How much frustration a ferromagnet on the frustrated bilayer kagome lattice survives, J = (J₁, −1, −1)

Spins 1/2 sit on the infinite frustrated bilayer kagome lattice. Its 2D cell has six sites (A1 to A6), and A3(−1,1) is A3 shifted by (−1,1) cells. Each cell's 27 bonds form three symmetry classes:
class 1, J₁ > 0: A1–A3, A1–A3(−1,1), A1–A5, A1–A5(0,1), A2–A4, A2–A4(1,−1), A2–A6, A2–A6(1,0), A3–A5, A3–A5(1,0), A4–A6, A4–A6(0,1) (in a layer, making separate nets)
class 2, J₂ = −1: A1–A4, A2–A3, A5–A6 (rungs, making dimers)
class 3, J₃ = −1: A1–A2, A1–A2(−1,1), A1–A6, A1–A6(0,1), A2–A5, A2–A5(1,0), A3–A4, A3–A4(1,−1), A3–A6, A3–A6(1,0), A4–A5, A4–A5(0,1) (diagonals between the layers, making a connected net)
H = Σ J Sᵢ·Sⱼ counts each bond once, with ħ = 1. Bound J₁*, the largest J₁ at which the fully polarized state is a ground state.

Bounds, including the single magnon's threshold, are rounded outwards (lower ones down, upper ones up). Gaps and percentages come from the printed bounds, but the figure after “at least” is the exact difference, rounded down.

Let p₁, p₂, p₃ average the singlet projector Π = 1/4 − S·S by class. A cell's energy exceeds the polarized state's by −12J₁p₁ + 3p₂ + 12p₃. Three spins obey aΠ₁₂ + bΠ₂₃ ≥ Π₁₃/(1/a + 1/b) for a, b > 0, like conductances in series. The path A1–A6–A3 spans a class-1 bond. Sharing each ferromagnetic coupling among that path's symmetry copies gives 1/2 to each of its two class-3 bonds. So J₁* ≥ 1/(2 × 2) = 1/4.

To test a magnon, tilt the spins by small angles proportional to u = 0, −1, 1, 0, −1, 1 on A1, A2, A3, A4, A5, A6 in every cell. A bond's Π is then proportional to (Δu)², and by class Σ(Δu)² is 8 × 1² + 4 × 2² = 24, 2 × 2² = 8 and 8 × 1² = 8. So J₁* ≤ (8 + 8)/24 = 2/3 < 0.667.

Each of these optimized states lies below the polarized one for J₁ over its entry, by interval arithmetic.
state | J₁* ≤
two magnons over 3000 nearby relative positions, with Bloch phases (0°, 180°) per cell | 0.624
three magnons over 9000 nearby relative positions, with Bloch phases (0°, 0°) per cell | 0.607
four magnons over 12000 nearby relative positions, with Bloch phases (0°, 0°) per cell | 0.607
six unentangled spins, repeated by (1,0) (0,1), with p₁ = 0.38 | 0.667
one 12-site cluster, repeated by (1,0) (1,−2), with p₁ = 0.40 | 0.592
one 12-site cluster joined by four 3-site gates, repeated by (1,0) (1,−2), with p₁ = 0.42 | 0.580

Spread the coefficients of −12J₁p₁ + 3p₂ + 12p₃ over a cluster to make an operator W, perhaps with added terms whose weights cancel over equivalent places. If W ≥ 0, then summing its symmetry copies shows that no state lies below the polarized one, so J₁* ≥ J₁. Here are six of 50 clusters tried with tuned weights, each the best trade-off of bound and simplicity in its size range, except V, picked as a weaker contrast:
I, a 5-site simplex: A1, A2, A4, A5, A6
II, a 6-site simplex with two of its twelve neighbours: A1, A2, A3, A4, A5, A6, A5(1,0), A1(1,−1)
III, a class-2 bond with its eight neighbours: A1, A4, A2, A3, A5, A6, A5(0,1), A6(0,1), A2(−1,1), A3(−1,1)
IV, A1 with its nine neighbours and three further sites: A1, A3(−1,1), A5(0,1), A4, A2(−1,1), A6(0,1), A3, A5, A2, A6, A3(−1,0), A1(0,−1), A2(−1,0)
V, A1 with eight of its nine neighbours and four further sites: A1, A3, A5, A5(0,1), A3(−1,1), A2, A6, A6(0,1), A2(−1,1), A3(−1,0), A3(0,1), A5(1,0), A5(−1,1)
VI, a tetrahedron with its ten neighbours: A1, A2, A3, A4, A5, A6, A5(1,0), A5(0,1), A6(1,0), A6(0,1), A1(1,−1), A2(−1,1), A3(−1,1), A4(1,−1)
The table has the best J₁ at which a search by Newton's method certified each, to 0.001, with the number of free weights in brackets.
cluster | sites | equal weights | tuned weights | added pair terms | added four-site terms | gap relative to 0.580 | seconds
I | 5 | 0.447 | 0.473 (3) | none free | 0.488 (4) | 16% | 0.2
II | 8 | 0.354 | 0.504 (9) | none free | 0.514 (42) | 11% | 0.9
III | 10 | 0.498 | 0.512 (3) | none free | 0.521 (12) | 10% | 3
IV | 13 | 0.501 | 0.521 (35) | 0.522 (65) | not run | 10% | 63
V | 13 | 0.320 | 0.478 (5) | 0.487 (11) | not run | 16% | 13
VI | 14 | 0.513 | 0.527 (11) | 0.528 (15) | not run | 9.0% | 12

At J₁ = 0.52, number the sites of VI from 1 to 14 and share out these weights evenly:
Π, class 1, total −6.24: −1.2 over 1–3, 2–4; −2 over 1–5, 2–6, 3–5, 4–6; −1.14 over 1–8, 2–9, 3–7, 4–10; −1.2 over 1–13, 2–14, 3–11, 4–12; −0.7 over 7–11, 8–13, 9–14, 10–12
Π, class 2, total 3: 1.9 over 1–4, 2–3; 0.4 over 5–6; 0.4 over 7–9, 8–10; 0.3 over 11–14, 12–13
Π, class 3, total 12: 2.2 over 1–2, 3–4; 4.2 over 1–6, 2–5, 3–6, 4–5; 2 over 1–10, 2–7, 3–9, 4–8; 2 over 1–12, 2–11, 3–14, 4–13; 1.6 over 7–14, 8–12, 9–11, 10–13
Interval Cholesky factorization proves W ≥ 0.037 outside the polarized multiplet, where it vanishes, so J₁* ≥ 0.52. The table's 0.527 comes from a separate certificate at that J₁, with the weights tuned to seven decimals.

The best lower bound is the table's entry for VI with added pair terms, whose certificate isn't printed. So 0.528 ≤ J₁* ≤ 0.580. Cluster VI closes 84% of the distance from 0.25 to 0.580. The softest single magnon found would put the threshold at 0.667, which the state of one 12-site cluster joined by four 3-site gates proves too high by at least 0.086.